The best shape of cluster for the t–J model on the square lattice at n = 7/8

Spin-½ electrons move on an infinite two-dimensional lattice, and the operators c are projected so that no site is doubly occupied. The bond vectors, in the lattice basis, are (1,0), (0,1). Each site has four bonds.

  H = Σ_bonds [−t T_ij + J(S_i·S_j − (1/4) n_i n_j)],

with T_ij = Σ_σ (c†_iσ c_jσ + h.c.), n_i = n_i↑ + n_i↓ and S_i the spin at i. Here t = 1 and J = 1.5. There are n = 7/8 electrons per site, and e is the ground-state energy per site.

Which of these clusters of five sites gives the highest lower bound on e? Sites are named by position, so 10 is the site at (1,0).
  (a) 00 01 02 10 12
  (b) 01 02 10 11 21
  (c) 01 10 11 12 21
  (d) 00 01 02 10 11

Bounds are rounded outwards (lower ones down, upper ones up), and a tiny safety margin can shift even round values. Gaps come from the printed numbers.

Averaging a ground state over the lattice's symmetries keeps its energy and gives equivalent terms equal means. So if a cluster operator h has the same total coefficient, for each type of term, as one cell of H − μ Σ n_i, then e − 0.875μ = ⟨h⟩, which is at least the lowest level λ of h over all sectors of particle number and Sᶻ. Each bound has its own best μ, and a cluster's means refer to a mixture of the lowest states of h with the right density. A cell has two bonds, so with the sites numbered as listed, equal weights are:
cluster | bonds | shape | weight of a bond | of a site
(a) | 12 14 23 35 | path | 1/2 | 1/5
(b) | 12 14 34 45 | tree | 1/2 | 1/5
(c) | 13 23 34 35 | star | 1/2 | 1/5
(d) | 12 14 23 25 45 | 4-ring, one dangling site | 2/5 | 1/5

Upper bounds come from trial states. Uncorrelated sites, filled at random, have energy −147/256. A Fermi sea with one fixed spin direction on each site in a quadrupled cell (a net spin of 0.06 per site, densities that differ by up to 0.27 on equivalent sites) gives e ≤ −1.1834. Separate strips holding 7/8 of the bonds, in matrix-product states of bond dimension 120, give e ≤ −1.5388. Large domains of trial states with densities 1/2 and 1 give e ≤ −1.5427. A gap is the distance from a lower bound to −1.5427, relative to the energy −147/256 + 1.5427 ≈ 0.9685 gained over the uncorrelated sites.

Each bound is at its best μ. N lists the particle numbers in one optimal mixture, with uncertified probabilities.
cluster | equal weights | optimized weights | gap | N | seconds
(a) | −2.2280 | −2.1681 | 65% | 4 (0.625), 5 (0.375) | <0.1
(b) | −2.1503 | −1.9723 | 44% | 4 (0.615), 5 (0.380), others (0.005) | 0.1
(c) | −1.8294 | −1.8073 | 27% | 2 (0.09), 3 (0.10), 4 (0.15), 5 (0.66) | <0.1
(d) | −2.0357 | −1.9258 | 40% | 2 (0.01), 3 (0.23), 4 (0.13), 5 (0.63) | 0.1

Cluster (c) is best either way. More bonds do not settle it: (d) has 5, against 4 in (c). Reweighting helps (b) most, by 0.1780.

The weights of (a), at μ = 0.12, round to
  h = −1.64(T_12 + T_23)/2 − 0.36(T_14 + T_35)/2 + 2.1(S_1·S_2 + S_2·S_3)/2 + 0.9(S_1·S_4 + S_3·S_5)/2 − 0.58(n_1 n_2 + n_2 n_3)/2 − 0.17(n_1 n_4 + n_3 n_5)/2 + 0.02(n_1 + n_3)/2 − 0.16 n_2 + 0.02(n_4 + n_5)/2.
With 0, 1, 2, … electrons the lowest levels are about 0.00, −1.25, −1.97, −2.10, −2.273, −2.273. The proved minimum gives e ≥ −2.2732 + 0.12 × 0.875 = −2.1682. A separate certificate, not shown, has less rounded coefficients, and its own minimum over all particle numbers gives −2.1681.

The weights of (d), at μ = −0.65, round to
  h = −0.85(T_12 + T_25)/2 − 0.82(T_14 + T_45)/2 − 0.33 T_23 + 1.84(S_1·S_2 + S_2·S_5)/2 + 0.3(S_1·S_4 + S_4·S_5)/2 + 0.86 S_2·S_3 − 0.15(n_1 n_2 + n_2 n_5)/2 − 0.35(n_1 n_4 + n_4 n_5)/2 − 0.25 n_2 n_3 − 0.12(n_1 + n_5)/2 + 0.58 n_2 + 0.26 n_3 − 0.07 n_4.
The levels are about 0.00, −0.80, −1.361, −1.357, −1.362, −1.357. The proved minimum gives e ≥ −1.3624 − 0.65 × 0.875 ≥ −1.9312. A separate certificate with less rounded coefficients gives −1.9258.

For (c), at μ = −0.54, h is the sum over rows of the coefficient times the average of the operators.
operators | equal share | mean at equal shares (uncertified) | optimized coefficient, rounded
n_i, total 0.54:
  n_1, n_2, n_4, n_5 | 4/5 | 0.86 | 0
  n_3 | 1/5 | 0.93 | 0.54
The terms that leave no choice add −2(T_13 + T_23 + T_34 + T_35)/4 + 3(S_1·S_3 + S_2·S_3 + S_3·S_4 + S_3·S_5)/4 − 0.75(n_1 n_3 + n_2 n_3 + n_3 n_4 + n_3 n_5)/4.
The levels are about 0.00, −0.77, −1.334, −1.334, −1.335, −1.335. The proved minimum gives e ≥ −1.3351 − 0.54 × 0.875 = −1.8076. A separate certificate with less rounded coefficients gives −1.8073. Equal weights let ⟨n_3⟩ exceed ⟨n_1⟩ by 0.07, and the optimum brings both to about 0.88.

The gap 0.2646 of (c) splits among the terms of H by the difference of their uncertified means:
term | coefficient per site | mean in the bound | in the best trial state | part of the gap
T_ij | −2 | 0.1667 | 0.0988 | 0.136
S_i·S_j | 3 | −0.2960 | −0.2475 | 0.146
n_i n_j | −0.75 | 0.7812 | 0.8038 | −0.017

Two shapes can share H, each adding its own λ. Pairing (c) with (a), (b) or (d) gains nothing at this precision.

Result: −1.8073 ≤ e ≤ −1.5427, a gap of 27%. The lower bound comes from the separate certificate for cluster (c). The best single-domain mean-field energy found, −1.1834, is too high by 0.3593 to 0.6239.

With J tripled, the optimized bounds become (a) −5.6474, (b) −5.2501, (c) −4.9219 and (d) −5.2501, so the lead is unchanged.